Proving Temple's hypothesis for ¹Σ⁺, ³Σ⁺ and ³Π in CBe⁸⁺ at R = 0.4 bohr

Two electrons move in the continuum around fixed nuclei: C and Be are a distance R apart, where R = 0.4. In atomic units Ĥ = h₁ + h₂ + 1/r₁₂, with h = −∇²/2 − 6/r_C − 4/r_Be. Energies omit the nuclear repulsion, 24/0.4 = 60. The point group is C∞v, of whose rotations about the z axis only multiples of 45° are used to sort the states. In each of the sectors ¹Σ⁺ (totally symmetric), ³Σ⁺ and ³Π (transforming like x), the levels are E₀ ≤ E₁ ≤ …, with each multiplet counted once. How much repulsion must a bound on E₁ keep for Temple's inequality to bound E₀?

Bounds are rounded outwards (lower ones and ρ down, upper ones up). Gaps and widths come from the printed numbers, and the gaps are rounded up.

For a normalized ψ of K symmetrized correlated Gaussians, λ = ⟨Ĥ⟩ is an upper bound and r = (Ĥ − λ)ψ is the residual. If λ < ρ ≤ E₁, then (Ĥ − E₀)(Ĥ − ρ) ≥ 0, which gives Temple's E₀ ≥ λ − ‖r‖²/(ρ − λ). Even with half its kinetic energy, h is certified to stay above −48. So with T the electrons' kinetic energy and any s > 0, Ĥ + c ≥ (T + s)/2 for c = 96 + s/2. Dividing the product by Ĥ + c discounts the residual's short wavelengths, and gives the weighted bound E₀ ≥ λ − μ(ρ + c)/(ρ − λ) for a certified μ ≥ 2⟨r|(T + s)⁻¹|r⟩. Both norms are rounded up far enough to cover the rounding of λ.

The states of h below −4.1 are counted by the eigenvalues above 1 of its Birman–Schwinger kernel. Expanding that in 1300 Sturmians, with a bound on the rest, shows that eigenvalue number 15 is at most 0.913, so there are only 14: 6×σ + 3×π + δ. Gaussian orbitals |i⟩ approximate those, and 3×σ + 2×π more, marked °, allow for correlation. Bounds on their residuals prove h ≥ Σ eᵢ|i⟩⟨i| − 4.1(1 − P), where P projects on all 21. These are the main ones used below, with their radius about the centre of charge, their mean inverse distance from each kind of centre (which shows where they sit) and their e:

orbital | √⟨r²⟩ | ⟨1/r_C⟩ | ⟨1/r_Be⟩ | e
1σ | 0.294 | 5.69 | 3.20 | −28.875
2σ | 0.455 | 3.04 | 4.03 | −16.134
1π | 0.640 | 2.00 | 1.86 | −10.791
3σ | 0.871 | 1.77 | 1.39 | −9.217
4σ | 1.2 | 1.20 | 1.37 | −6.295
2π | 1.1 | 1.14 | 1.16 | −5.661
3π | 1.5 | 0.96 | 0.92 | −5.044
6σ | 1.8 | 0.87 | 0.75 | −4.506
7σ° | 0.82 | 3.24 | 4.70 | −1.573
4π° | 0.78 | 2.19 | 2.55 | −1.161
8σ° | 0.68 | 3.23 | 3.28 | −0.934
5π° | 0.91 | 2.87 | 1.99 | −0.742
9σ° | 0.90 | 4.99 | 2.21 | 0.593

Without repulsion a configuration has its bare energy, the sum of its e. A state with an electron outside P is only known to lie above −28.875 − 4.1 = −32.975, a ceiling on every bound from these orbitals. Bazley's projection restores part of the repulsion: by Cauchy–Schwarz, 1/r₁₂ is at least the operator that is (Q r₁₂ Q)⁻¹ on a set Q of configurations and 0 elsewhere, so that replacement lowers every level. A bound is set either by an eigenvalue of the matrix inside Q or by something left outside. Q starts from the lowest two configurations. Each later step adds the lowest one outside if that holds the bound down, and otherwise the one that gains most at that step. The first few give a certificate: with their bare energies D on a diagonal and a rounded matrix M ≥ Q r₁₂ Q, completing squares in D + M⁻¹ − x leaves as many negative ones as there are eigenvalues below x. That is done with the exact M⁻¹ and shown rounded, without terms under 0.0005, and rounding M and x can leave it a little below the table's row for the same configurations. The conclusions use each table's last row, and not these short certificates. Each table also shows how far below λ the two bounds on E₀ fall with that ρ, rounded up.

¹Σ⁺ has 9·10/2 (σ⊗σ) + 5·6/2 (π⊗π) + 1·2/2 (δ⊗δ) = 61 configurations. With K = 256 (22 s), λ = −54.1982146, ‖r‖² = 5.19, s = 20, c = 106 and μ = 5.27×10⁻⁶.

added to Q | its bare energy | ρ set by | ρ | ρ − λ | Temple gap | weighted gap
nothing |  | 1σ 2σ | −45.01 | 9.1882146 | 0.565 | 0.0000350
(1σ)² | −28.875 − 28.875 = −57.750 | 1σ 2σ | −45.01 | 9.1882146 | 0.565 | 0.0000350
1σ 2σ | −28.875 − 16.134 = −45.009 | Q's matrix | −42.71 | 11.4882146 | 0.452 | 0.0000291
1σ 7σ° | −28.875 − 1.573 = −30.448 | Q's matrix | −42.64 | 11.5582146 | 0.450 | 0.0000289
1σ 4σ | −28.875 − 6.295 = −35.170 | Q's matrix | −42.49 | 11.7082146 | 0.444 | 0.0000286
2σ 8σ° | −16.134 − 0.934 = −17.068 | Q's matrix | −42.46 | 11.7382146 | 0.443 | 0.0000286
1σ 8σ° | −28.875 − 0.934 = −29.809 | Q's matrix | −42.44 | 11.7582146 | 0.442 | 0.0000285
all 61 |  | Q's matrix | −42.25 | 11.9482146 | 0.435 | 0.0000282

Dropping the repulsion already gives ρ > λ. For the first three, with x = −42.636:

rows of M | rows of M⁻¹, to four decimals | diagonal of D + M⁻¹ − x
0.365  −0.053  −0.007 | 2.7923  0.3515  0.0793 | −12.3217
−0.053  0.445  −0.106 | 0.3515  2.3736  0.3548 | 0.0006
−0.007  −0.106  0.716 | 0.0793  0.3548  1.4500 | 13.6380

The quadratic form is about 13.638(v₃ + 0.006v₁ + 0.026v₂)² − 12.322(v₁ − 0.028v₂)² + 0.0012v₂². Outside Q nothing is below 1σ 3σ at −38.092, so E₁ ≥ −42.636.

³Σ⁺ has 9·8/2 (σ⊗σ) + 5·4/2 (π⊗π) = 46 configurations. With K = 256 (18 s), λ = −43.029490, ‖r‖² = 4.90, s = 20, c = 106 and μ = 1.56×10⁻⁵.

added to Q | its bare energy | ρ set by | ρ | ρ − λ | Temple gap | weighted gap
nothing |  | 1σ 3σ | −38.10 | 4.929490 | 0.995 | 0.000215
1σ 2σ | −28.875 − 16.134 = −45.009 | 1σ 3σ | −38.10 | 4.929490 | 0.995 | 0.000215
1σ 3σ | −28.875 − 9.217 = −38.092 | Q's matrix | −36.92 | 6.109490 | 0.803 | 0.000177
1σ 6σ | −28.875 − 4.506 = −33.381 | Q's matrix | −36.88 | 6.149490 | 0.797 | 0.000176
1σ 9σ° | −28.875 + 0.593 = −28.282 | Q's matrix | −36.82 | 6.209490 | 0.790 | 0.000174
1π 5π° | −10.791 − 0.742 = −11.533 | Q's matrix | −36.81 | 6.219490 | 0.788 | 0.000174
2σ 4σ | −16.134 − 6.295 = −22.429 | Q's matrix | −36.80 | 6.229490 | 0.787 | 0.000174
all 46 |  | Q's matrix | −36.77 | 6.259490 | 0.783 | 0.000173

Dropping the repulsion already gives ρ > λ. For the first three, with x = −36.878:

rows of M | rows of M⁻¹, to four decimals | diagonal of D + M⁻¹ − x
0.578  −0.021  −0.006 | 1.7319  0.0461  0.0124 | −6.3991
−0.021  0.850  −0.225 | 0.0461  1.2212  0.1648 | 0.0072
−0.006  −0.225  1.669 | 0.0124  0.1648  0.6214 | 4.1184

The quadratic form is about −6.399(v₁ − 0.007v₂ − 0.002v₃)² + 4.118(v₃ + 0.040v₂)² + 0.0010v₂². Outside Q nothing is below 1σ 4σ at −35.170, so E₁ ≥ −36.878.

³Π has 9·5 (σ⊗π) + 5·1 (π⊗δ) = 50 configurations. With K = 256 (31 s), λ = −37.966375, ‖r‖² = 6.32, s = 20, c = 106 and μ = 5.27×10⁻⁵. This ψ also reaches ³Φ, which Bazley's bound puts above −32.975.

added to Q | its bare energy | ρ set by | ρ | ρ − λ | Temple gap | weighted gap
nothing |  | 1σ 2π | −34.54 | 3.426375 | 1.85 | 0.001100
1σ 1π | −28.875 − 10.791 = −39.666 | 1σ 2π | −34.54 | 3.426375 | 1.85 | 0.001100
1σ 2π | −28.875 − 5.661 = −34.536 | 1σ 3π | −33.92 | 4.046375 | 1.57 | 0.000939
1σ 3π | −28.875 − 5.044 = −33.919 | Q's matrix | −33.60 | 4.366375 | 1.45 | 0.000874
1σ 4π° | −28.875 − 1.161 = −30.036 | Q's matrix | −33.53 | 4.436375 | 1.43 | 0.000861
1σ 5π° | −28.875 − 0.742 = −29.617 | Q's matrix | −33.52 | 4.446375 | 1.43 | 0.000860
1π 4σ | −10.791 − 6.295 = −17.086 | Q's matrix | −33.52 | 4.446375 | 1.43 | 0.000860
all 50 |  | Q's matrix | −33.51 | 4.456375 | 1.42 | 0.000858

Dropping the repulsion already gives ρ > λ. For the first three, with x = −33.598:

rows of M | rows of M⁻¹, to four decimals | diagonal of D + M⁻¹ − x
0.680  −0.033  −0.174 | 1.5203  0.0416  0.1863 | −4.5477
−0.033  1.067  0.031 | 0.0416  0.9389  −0.0155 | 0.0009
−0.174  0.031  1.413 | 0.1863  −0.0155  0.7310 | 0.4100

The quadratic form is about −4.548(v₁ − 0.009v₂ − 0.041v₃)² + 0.418(v₃ − 0.033v₂)² + 0.0009v₂². Outside Q nothing is below the ceiling at −32.975, so E₁ ≥ −33.598.

Below, E₀ is enclosed by λ and the smallest gap. Separate Ritz calculations bound E₁ from above. The width of E₀'s enclosure is given relative to the ionization energy (the ion's ground energy, from a separate trial function, less this level's upper bound: −28.874 + 54.198 = 25.324 for ¹Σ⁺, −28.874 + 43.029 = 14.155 for ³Σ⁺, −28.874 + 37.966 = 9.092 for ³Π).

sector | leading configurations of E₀ → E₁ (uncertified) | E₀ | width | E₁ | E₁ − E₀
¹Σ⁺ | (1σ)² (over 99%) → 1σ 2σ (98%) | [−54.1982428, −54.1982146] | 0.00011% | [−42.25, −41.975] | [11.948, 12.224]
³Σ⁺ | 1σ 2σ (over 99%) → 1σ 3σ (99%) | [−43.029663, −43.029490] | 0.0012% | [−36.77, −36.742] | [6.259, 6.288]
³Π | 1σ 1π (over 99%) → 1σ 2π (over 99%) | [−37.967233, −37.966375] | 0.0094% | [−33.51, −33.433] | [4.456, 4.535]

The second Ritz value of ψ's Gaussians, −36.731 in ³Σ⁺ and −33.300 in ³Π, is above E₁ and would be a false ρ. The lowest triplet is ³Σ⁺, as the same methods give ³Π ≥ −37.967233, ³Δ ≥ −33.319 and at least −32.975 in every other sector.